Error bounds on the kinetic energy of triplet KAs

KAs has a bond of 3.15 Å, with z pointing from K to As. Ĥ is the Coulomb Hamiltonian of 6 electrons (46 more are frozen) in 9 orbitals: 12σ² 13σ² 6π² of Hartree–Fock (ROHF) in def2-TZVP, and the 5 virtual combinations with the largest summed exchange integrals with them. Its rounded integrals define a finite-basis problem, not the continuum one. Energies are in mEh, with totals counted from E(ROHF) = −2833.352 Eh. The spin-averaged Fock levels are 12σ −594 (91% on As), 13σ −208 (91% on As), 6π −68 (98% on As), 7π 853, 14σ 854 and 2δ 880. Percentages are uncertified weights of orbitals on atoms and, below, of vectors in excitations i → a of the ROHF determinant (only the largest are listed).

ψ is the lowest of 852 ³A₂ states (in C₂v), and A is the kinetic energy, ½Σp² over the 6 active electrons (in Eh). Operators are projected on these states. Enclose ⟨A⟩ in ψ from the means E, a and standard deviations σ, Δ of Ĥ, A in trial states φ: configuration interaction truncated by excitation rank. A sharp floor under the second level may be used. Bounds are rounded outwards. Widths are taken from the printed bounds; other table entries, intermediate steps and diagnostics use unrounded values.

As an exception, ratios quoted in the text come from the printed numbers. Bounds on sin θ are rounded up, and the worst-case cos θ down.

The one-electron matrix of A has the rounded eigenvalues 1.349, 1.387 (×2), 2.368, 3.075 (×2), 3.11 (×2), 3.137. Filling the unrounded ones from either end with 4 up spins and 2 down spins gives A₋ = 9.22 ≤ A ≤ A₊ = 18.68. Shell by shell, ROHF gives 2×2.352 (12σ) + 2×1.404 (13σ) + 2×1.446 (6π) ≈ 10.4. The determinant's Δ² = 2×0.315² (6π → 7π) + 2×0.259² (13σ → 14σ) ≈ 0.577², and its σ² = 285² is 18% 12σ → 2δ, 15% 13σ 6π → 7π 2δ and 13% 13σ 6π → 7π 14σ. The second ³A₂ level (54% 13σ → 14σ), rounded down, is β = 638. A verified Cholesky factorization of Ĥ − β plus a rank-one term proves that only ψ lies below it (this step needs the whole matrix, and is not timed below).

Write ψ = φ cos θ + χ sin θ, with χ ⊥ φ. Any admixture of levels above β adds to the spread of φ's energy, so (Temple, Eckart) tan θ ≤ σ/(β − E), which for CIS is 256.1/(638 + 11.1): at worst, sin θ = 0.3671 and cos θ = 0.9301. If B ⪰ 0 has mean b in φ, Cauchy–Schwarz gives ⟨B⟩ ≥ ⟨ψ|B|φ⟩²/b ≥ (b cos θ − Δ sin θ)²/b for a positive bracket (Weinhold). Here a = 10.412 and Δ = 0.5813. For B = A − 9.22 the bracket is 1.192×0.9301 − 0.5813×0.3671 = 0.895, so ⟨A⟩ ≥ 9.22 + 0.895²/1.192 ≈ 9.89. For B = 18.68 − A the bracket is 8.268×0.9301 − 0.5813×0.3671 = 7.477, so ⟨A⟩ ≤ 18.68 − 7.477²/8.268 ≈ 11.92.

The same steps for each trial state, with the milliseconds taken to find it, give:
φ | dimension | ms | E | σ | a | Δ | sin θ ≤ | lower | upper
ROHF | 1 | <0.1 | 0.0 | 285 | 10.405 | 0.577 | 0.409 | 9.82 | 12.21
CIS | 15 | 0.2 | −11.1 | 256 | 10.412 | 0.581 | 0.368 | 9.89 | 11.92
CISD | 108 | 0.5 | −49.3 | 57.3 | 10.459 | 0.644 | 0.0832 | 10.34 | 10.63
CISDT | 398 | 6 | −50.2 | 29.7 | 10.461 | 0.649 | 0.0432 | 10.40 | 10.54
CISDTQ | 720 | 25 | −50.4 | 3.53 | 10.463 | 0.651 | 0.00514 | 10.455 | 10.470
CISDTQ5 | 840 | 41 | −50.4 | 0.914 | 10.4626 | 0.651 | 0.00133 | 10.4608 | 10.4644

The ROHF value, 10.40545, is first excluded by CISDTQ, and CISDTQ5 proves that correlation in this space raises ⟨A⟩ by 0.0553 to 0.0590 Eh. The width at CISDTQ5 is 6.3% of 0.0571, the distance from ROHF's 10.4055 to the uncertified true 10.4626.

Diagonalization (uncertified) gives E₀ = −50.43 and ⟨A⟩ = 10.46258, and locates the slack. For some of the trial states, the table compares the bound on sin θ that an exact E₀ would allow with the true value, and then shows what the error χ is made of and how much it changes ⟨A⟩:
φ | E − E₀ | Eckart's √((E − E₀)/(β − E₀)) | true sin θ | χ | cosine of χ and (A − a)φ | linear term, sin 2θ ⟨χ, Aφ⟩ | ⟨A⟩ − a
CIS | 39 | 0.24 | 0.16 | 98% doubles | 0.00075 | 0.00013 | 0.050
CISD | 1.1 | 0.041 | 0.020 | 75% triples | 0.081 | 0.0021 | 0.0036
CISDT | 0.27 | 0.020 | 0.0094 | 98% quadruples | 0.056 | 0.00069 | 0.0011
CISDTQ | 0.0029 | 0.0021 | 0.00083 | 95% 5-fold excitations | 0.012 | 1.3×10⁻⁵ | 1.8×10⁻⁵
CISDTQ5 | 0.00016 | 0.00048 | 0.00017 | 99.6% 6-fold excitations | 0.0042 | 9.4×10⁻⁷ | 1.2×10⁻⁶

At CISD, the bound on sin θ is 4.2 times the truth: it allows for an error only 688 above E₀, while the root-mean-square excitation is 2820. For CISD, (A − a)φ is 67% singles and χ mainly triples, and taking the two as parallel overstates the linear term 12-fold.

With CISDTQ5's sin θ ≤ 0.00133, other observables are bounded too:
observable | range | ROHF | a | Δ | lower | upper
occupation of 7π, the number of electrons in that shell | [0, 4] | 0 | 0.01916 | 0.160 | 0.01873 | 0.01959
dipole moment μ_z, Σqz over all charges q, about the centre of nuclear charge (in D) | [−28.7, 4.4] | −10.697 | −10.726 | 4.99 | −10.740 | −10.712

Varying K–As, with new orbitals, CISDTQ5 gives:
K–As | β − E | σ | sin θ ≤ | range | a | Δ | lower | upper
2.70 Å | 697 | 0.920 | 0.00133 | [9.62, 18.99] | 11.0300 | 0.555 | 11.0285 | 11.0316
3.15 Å | 688 | 0.914 | 0.00133 | [9.22, 18.68] | 10.4626 | 0.651 | 10.4608 | 10.4644
3.70 Å | 674 | 0.878 | 0.00131 | [8.8, 19] | 10.2110 | 0.849 | 10.2087 | 10.2132
4.30 Å | 660 | 0.846 | 0.00129 | [8.7, 19.2] | 10.1215 | 0.952 | 10.1190 | 10.1240
5.00 Å | 659 | 0.820 | 0.00125 | [8.7, 19.3] | 10.0926 | 0.966 | 10.0902 | 10.0951

So ⟨A⟩ falls at each step from 2.70 Å to 5.00 Å.